Squares of differential operators for a quartic dispersion

(a) On the line, with p = −i d/dx, let H = p⁴ + (1/2)px²p − (1/2)p² + x⁴ + x². Enclose E₀, the infimum of ⟨H⟩.
(b) As in (a), with H = p⁴ + (1/2)px²p − (1/2)p² + 3x⁴ + x².
(c) As in (a), with H = p⁴ + (1/2)px²p − (1/2)p² + 4x⁴ + x².

Bounds are rounded outwards (lower ones down, upper ones up). Gaps and percentages come from the rounded numbers as printed.

(a) H is real, so take ψ real. Products are reduced by parts: ∫fψψ′ = −½∫f′ψ², ∫fψ′ψ″ = −½∫f′ψ′² and ∫fψψ″ = ∫(½f″ψ² − fψ′²).

The squares
  ‖ψ″ − (1/4)x²ψ + (4/5)ψ‖² = ⟨p⁴ + (1/2)px²p − (8/5)p² + (1/16)x⁴ − (2/5)x² + 7/50⟩
  (15/16)‖x²ψ − (16/75)ψ‖² = ⟨(15/16)x⁴ − (2/5)x² + 16/375⟩
  (11/10)‖ψ′ + (14/11)xψ‖² = ⟨(11/10)p² + (98/55)x² − 7/5⟩
  (1/55)‖xψ‖² = ⟨(1/55)x²⟩
add up to ⟨H − 913/750⟩, so E₀ ≥ 913/750 > 1.217.

Mixing xψ′ into the squares does better:
  ‖ψ″ + x²ψ + (79/50)xψ′ + (47/50)ψ‖² = ⟨p⁴ + (1241/2500)px²p − (173/50)p² + x⁴ − (143/50)x² + 874/625⟩
  (9/2500)‖xψ′ − (13/9)ψ‖² = ⟨(9/2500)px²p + 143/11250⟩
  (74/25)‖ψ′ + (169/148)xψ‖² = ⟨(74/25)p² + (28561/7400)x² − 169/50⟩
  (3/7400)‖xψ‖² = ⟨(3/7400)x²⟩
These add up to ⟨H − 443/225⟩, so E₀ ≥ 443/225 > 1.968.

The state e^(−5x²/8) has ⟨p⁴⟩ = 75/64, ⟨px²p⟩ = 3/4, ⟨p²⟩ = 5/8, ⟨x⁴⟩ = 12/25 and ⟨x²⟩ = 2/5, so E₀ ≤ 75/64 + 3/8 − 5/16 + 12/25 + 2/5 = 3383/1600 < 2.115.

The state (1 − x²/8)e^(−3x²/8) has ⟨p⁴⟩ = 2115/2624, ⟨px²p⟩ = 131/164, ⟨p²⟩ = 175/328, ⟨x⁴⟩ = 236/369 and ⟨x²⟩ = 58/123, so E₀ ≤ 2115/2624 + 131/328 − 175/656 + 236/369 + 58/123 = 48407/23616 < 2.050.

So 1.968 ≤ E₀ ≤ 2.050, a gap of 4.5% of the height above the least value of H's Weyl symbol (1.84). Numerically (uncertified) E₀ ≈ 2.0248. On the same scale the lower bounds 1.217 and 1.968 miss it by 44% and 3.1%, and the upper bounds 2.115 and 2.050 by 4.9% and 1.4%.

(b) The squares
  ‖ψ″ − (1/4)x²ψ + ψ‖² = ⟨p⁴ + (1/2)px²p − 2p² + (1/16)x⁴ − (1/2)x² + 1/2⟩
  (47/16)‖x²ψ − (52/141)ψ‖² = ⟨(47/16)x⁴ − (13/6)x² + 169/423⟩
  (3/2)‖ψ′ + (14/9)xψ‖² = ⟨(3/2)p² + (98/27)x² − 7/3⟩
  (1/27)‖xψ‖² = ⟨(1/27)x²⟩
add up to ⟨H − 1213/846⟩, so E₀ ≥ 1213/846 > 1.433.

Mixing xψ′ into the squares does better:
  ‖ψ″ + (69/40)x²ψ + (79/40)xψ′ + (9/8)ψ‖² = ⟨p⁴ + (721/1600)px²p − (169/40)p² + (4761/1600)x⁴ − (10143/1600)x² + 399/160⟩
  (39/1600)‖x²ψ + (29/39)xψ′ − (25/39)ψ‖² = ⟨(841/62400)px²p + (39/1600)x⁴ − (137/1600)x² + 9/416⟩
  (7/195)‖xψ′ − (2/7)ψ‖² = ⟨(7/195)px²p + 6/455⟩
  (149/40)‖ψ′ + (210/149)xψ‖² = ⟨(149/40)p² + (2205/298)x² − 21/4⟩
  (153/5960)‖xψ‖² = ⟨(153/5960)x²⟩
These add up to ⟨H − 381/140⟩, so E₀ ≥ 381/140 > 2.721.

The state e^(−3x²/4) has ⟨p⁴⟩ = 27/16, ⟨px²p⟩ = 3/4, ⟨p²⟩ = 3/4, ⟨x⁴⟩ = 1/3 and ⟨x²⟩ = 1/3, so E₀ ≤ 27/16 + 3/8 − 3/8 + 1 + 1/3 = 145/48 < 3.021.

The state (1 − x²/6)e^(−x²/2) has ⟨p⁴⟩ = 235/164, ⟨px²p⟩ = 131/164, ⟨p²⟩ = 175/246, ⟨x⁴⟩ = 59/164 and ⟨x²⟩ = 29/82, so E₀ ≤ 235/164 + 131/328 − 175/492 + 177/164 + 29/82 = 2863/984 < 2.910.

So 2.721 ≤ E₀ ≤ 2.910, a gap of 7.0% of the height above the least value of H's Weyl symbol (2.69). Numerically (uncertified) E₀ ≈ 2.8741. On the same scale the lower bounds 1.433 and 2.721 miss it by 54% and 5.7%, and the upper bounds 3.021 and 2.910 by 5.5% and 1.3%.

(c) The squares
  ‖ψ″ − (1/4)x²ψ + ψ‖² = ⟨p⁴ + (1/2)px²p − 2p² + (1/16)x⁴ − (1/2)x² + 1/2⟩
  (63/16)‖x²ψ − (16/63)ψ‖² = ⟨(63/16)x⁴ − 2x² + 16/63⟩
  (3/2)‖ψ′ + (3/2)xψ‖² = ⟨(3/2)p² + (27/8)x² − 9/4⟩
  (1/8)‖xψ‖² = ⟨(1/8)x²⟩
add up to ⟨H − 377/252⟩, so E₀ ≥ 377/252 > 1.496.

Mixing xψ′ into the squares does better:
  ‖ψ″ + 2x²ψ + (53/25)xψ′ + (29/25)ψ‖² = ⟨p⁴ + (309/625)px²p − (111/25)p² + 4x⁴ − (202/25)x² + 1804/625⟩
  (7/1250)‖xψ′ + (26/7)ψ‖² = ⟨(7/1250)px²p + 247/4375⟩
  (197/50)‖ψ′ + (298/197)xψ‖² = ⟨(197/50)p² + (44402/4925)x² − 149/25⟩
  (317/4925)‖xψ‖² = ⟨(317/4925)x²⟩
These add up to ⟨H − 528/175⟩, so E₀ ≥ 528/175 > 3.017.

The state e^(−3x²/4) has ⟨p⁴⟩ = 27/16, ⟨px²p⟩ = 3/4, ⟨p²⟩ = 3/4, ⟨x⁴⟩ = 1/3 and ⟨x²⟩ = 1/3, so E₀ ≤ 27/16 + 3/8 − 3/8 + 4/3 + 1/3 = 161/48 < 3.355.

The state (1 − x²/6)e^(−x²/2) has ⟨p⁴⟩ = 235/164, ⟨px²p⟩ = 131/164, ⟨p²⟩ = 175/246, ⟨x⁴⟩ = 59/164 and ⟨x²⟩ = 29/82, so E₀ ≤ 235/164 + 131/328 − 175/492 + 59/41 + 29/82 = 3217/984 < 3.270.

So 3.017 ≤ E₀ ≤ 3.270, a gap of 8.4% of the height above the least value of H's Weyl symbol (3.01). Numerically (uncertified) E₀ ≈ 3.2014. On the same scale the lower bounds 1.496 and 3.017 miss it by 57% and 6.1%, and the upper bounds 3.355 and 3.270 by 5.1% and 2.3%.